A lower bound worked in full for H₂BSe, (3e, 3o)

The model geometry is planar C2v, with these bond lengths in Å: B–Se 1.86; each B–H 1.21. Angle: H1–B–H2 121°. H is the Coulomb Hamiltonian of 3 electrons in the 3 natural orbitals of a ²B₂ CASSCF/cc-pVDZ solution, with 19 inner orbitals (11 a₁, 1 a₂, 3 b₁, 4 b₂) kept full.

Orbitals (C2v labels; main atomic weights):
1 (b₁): π(B–Se); Se 4p 85%, B 2p 15%
2 (b₂): Se 4p
3 (b₁): π*(B–Se); B 2p 65%, Se 4p 13%, non-valence 22%

With E_pq = Σ_σ a†_pσ a_qσ, and leaving out the constant energy of the nuclei and inner orbitals, H = Σ h_pq E_pq + ½ Σ (pq|rs)(E_pq E_rs − δ_qr E_ps). The integrals below, rounded to whole millihartrees (mEh), define this finite model, whose lower bounds say nothing about the continuum. Those not related to them by permutation symmetry are zero.
h₁₁ = −1118, h₂₂ = −1104, h₃₃ = −704, h₁₃ = 106
(11|11) = 391, (22|22) = 418, (33|33) = 362, (11|22) = 357, (11|33) = 340, (22|33) = 310
(12|12) = 21, (13|13) = 73, (23|23) = 8
(11|13) = −48, (12|23) = −9, (13|22) = −57

Enclose its lowest doublet energy E by a trial state and a certificate short enough to check.

Energy bounds are rounded outwards (lower ones down, upper ones up), and floors on eigenvalues and the certificate's constant are rounded down. Gaps come from the printed energies.

The determinant Φ with occupations |210⟩ has E₀ = 2h₁₁ + h₂₂ + (11|11) + 2(11|22) − (12|12) = −2256. These orthogonal functions have its spin:
E₃₁²Φ/2, with coupling to Φ (13|13) = 73, lies −2h₁₁ + 2h₃₃ − (11|11) + (33|33) − 2(11|22) + 2(22|33) + (12|12) − (23|23) = 718 above it
E₃₂E₂₁Φ, with squared norm 2 and coupling to Φ h₁₃ + (11|13) + (12|23) + (13|22) = −8
On Φ and these, H − E₀ has the lower triangle [0; 73, 718; −8, 67, 596]. The coefficients 1, −0.1, 0.02 give E ≤ −2256 − 7.7696/1.0108 ≤ −2263.68. Full CI, which is numerically exact, gives E ≤ −2263.856, so the correlation energy E₀ − E is 7.856 mEh.

On 3 electrons, H is a sum over pairs of K = (h + h′)/2 + v, where h and h′ act on the pair's two electrons and v is their repulsion. A doublet has on average 1.5 singlet and 1.5 triplet pairs. Each costs at least K's lowest eigenvalue for its spin (the D condition). The normalized pair 11 has 2×(−1118)/2 + 391 = −727.0, and 12 has (−1118 − 1104)/2 + 357 ± 21. Here are K's blocks, as rounded lower triangles, each with a floor on its eigenvalues that was proved by exact elimination.
Singlet 11, 13, 22, 33: [−727.0; 7.1, −498.0; 21.0, −12.7, −686.0; 73.0, 75.0, 8.0, −342.0] ≥ −746.6
Singlet 12, 23: [−733.0; −13.0, −586.0] ≥ −734.2
Triplet 12, 23: [−775.0; −5.0, −602.0] ≥ −775.2
Triplet 13: −644.0
So E ≥ −1.5×746.6 − 1.5×775.2 = −2282.7, a gap of 240% of the correlation energy.

Holes give the Q condition. The full shell has the Fock elements F₁₁ = −1118 + 391 + 2×357 − 21 + 2×340 − 73 = 573, F₂₂ = −1104 + 418 + 2×357 − 21 + 2×310 − 8 = 619, F₃₃ = −704 + 362 + 2×340 − 73 + 2×310 − 8 = 877 and F₁₃ = −47, and the energy tr(h + F) = −857. Its 3 holes have −F for h and the same repulsion, and form 1.5 singlet and 1.5 triplet pairs.
Singlet 11, 13, 22, 33: [−182.0; −34.6, −312.0; 21.0, −12.7, −201.0; 73.0, 33.2, 8.0, −515.0] ≥ −537.5
Singlet 12, 23: [−218.0; −42.5, −430.0] ≥ −438.3
Triplet 12, 23: [−260.0; 24.5, −446.0] ≥ −449.2
Triplet 13: −458.0
So E ≥ −857 − 1.5×537.5 − 1.5×458.0 ≥ −2350.3, a gap of 1100%.

Subtracting squares first does better. Let γ_pq = ⟨E_pq⟩ and Γ_pq,rs = Σ_στ ⟨a†_pσ a†_qτ a_sτ a_rσ⟩ = Γ_qp,sr = Γ_rs,pq in a real state, so that ⟨H⟩ = Σ h_pq γ_pq + ½ Σ (pr|qs) Γ_pq,rs. ‖B‖² is ⟨B†B⟩ summed over any spin components, P†_pq = a†_p↑a†_q↓ + a†_q↑a†_p↓ (one term if p = q), and σ_pq = a†_p σ a_q with Pauli's matrices.
s₁ = ‖σ₁₃ − 0.1σ₃₁ + 0.04σ₂₂‖² = 0.03γ₁₁ + 0.0048γ₂₂ + 3γ₃₃ − 2.02Γ₁₃,₁₃ − 1.01Γ₁₃,₃₁ − 0.0048Γ₂₂,₂₂ + 0.6Γ₁₁,₃₃ − 0.144Γ₁₂,₂₃ − 0.072Γ₁₂,₃₂
s₂ = ‖P†₁₂ − 0.07P†₂₃‖² = 2.0098 − γ₁₁ − 1.0049γ₂₂ − 0.0049γ₃₃ + 0.14γ₁₃ + Γ₁₂,₁₂ + Γ₁₂,₂₁ + 0.0049Γ₂₃,₂₃ + 0.0049Γ₂₃,₃₂ − 0.14Γ₁₂,₂₃ − 0.14Γ₁₂,₃₂
s₃ = ‖P†₂₂ + 0.21P†₁₁ + 0.02P†₃₃‖² = 1.0445 − 0.0441γ₁₁ − γ₂₂ − 0.0004γ₃₃ + 0.02205Γ₁₁,₁₁ + 0.5Γ₂₂,₂₂ + 0.0002Γ₃₃,₃₃ + 0.21Γ₁₁,₂₂ + 0.0042Γ₁₁,₃₃ + 0.02Γ₂₂,₃₃
s₄ = ‖σ₁₁‖² = 3γ₁₁ − 3Γ₁₁,₁₁

In ⟨H⟩ − 112s₁ − 11.6s₂ − 84.8s₃ − 3.9s₄, these coefficients change:
constant: −2.0098×11.6 − 1.0445×84.8 ≥ −111.89
γ₁₁: −1118 − 0.03×112 + 11.6 + 0.0441×84.8 − 3×3.9 ≈ −1117.72
γ₂₂: −1104 − 0.0048×112 + 1.0049×11.6 + 84.8 ≈ −1008.08
γ₃₃: −704 − 3×112 + 0.0049×11.6 + 0.0004×84.8 ≈ −1039.91
γ₁₃: 212 − 0.14×11.6 ≈ 210.38
Γ₁₁,₁₁: 195.5 − 0.02205×84.8 + 3×3.9 ≈ 205.33
Γ₁₂,₁₂: 357 − 11.6 = 345.4
Γ₁₂,₂₁: 21 − 11.6 = 9.4
Γ₁₃,₁₃: 340 + 2.02×112 = 566.24
Γ₁₃,₃₁: 73 + 1.01×112 = 186.12
Γ₂₂,₂₂: 209 + 0.0048×112 − 0.5×84.8 ≈ 167.14
Γ₂₃,₂₃: 310 − 0.0049×11.6 ≈ 309.94
Γ₂₃,₃₂: 8 − 0.0049×11.6 ≈ 7.94
Γ₃₃,₃₃: 181 − 0.0002×84.8 ≈ 180.98
Γ₁₁,₂₂: 21 − 0.21×84.8 ≈ 3.19
Γ₁₁,₃₃: 73 − 0.6×112 − 0.0042×84.8 ≈ 5.44
Γ₁₂,₂₃: −18 + 0.144×112 + 0.14×11.6 ≈ −0.25
Γ₁₂,₃₂: −114 + 0.072×112 + 0.14×11.6 ≈ −104.31
Γ₂₂,₃₃: 8 − 0.02×84.8 ≈ 6.3
Sharing each, unrounded, among its equal moments gives new integrals, and a new K.
Singlet 11, 13, 22, 33: [−707.06; 6.50, −326.45; 3.19, −12.73, −673.81; 5.44, 74.38, 6.30, −677.94] ≥ −708.32
Singlet 12, 23: [−708.10; 0.31, −706.11] ≥ −708.15
Triplet 12, 23: [−726.90; −0.56, −722.00] ≥ −726.97
Triplet 13: at least −698.70
So E ≥ −111.89 − 1.5×708.32 − 1.5×726.97 ≥ −2264.83, a gap of 12%, and with the short trial state −2264.83 ≤ E ≤ −2263.68.

What each square buys, with the weights optimized afresh each time:
square | E ≥ with those up to it | E ≥ with all but it
s₁ | −2274.1 | −2271.2
s₂ | −2272.4 | −2265.6
s₃ | −2265.0 | −2272.4
s₄ | −2264.8 | −2265.0

A semidefinite program over all squares of aa, a†a† and a†a (DQG) certifies −2264.068 (a gap of 2.7%, in 0.03 s). Adding T1 and T2′, the sums of two squares of cubic operators whose three-electron terms cancel, gives −2263.857 (exact but for rounding).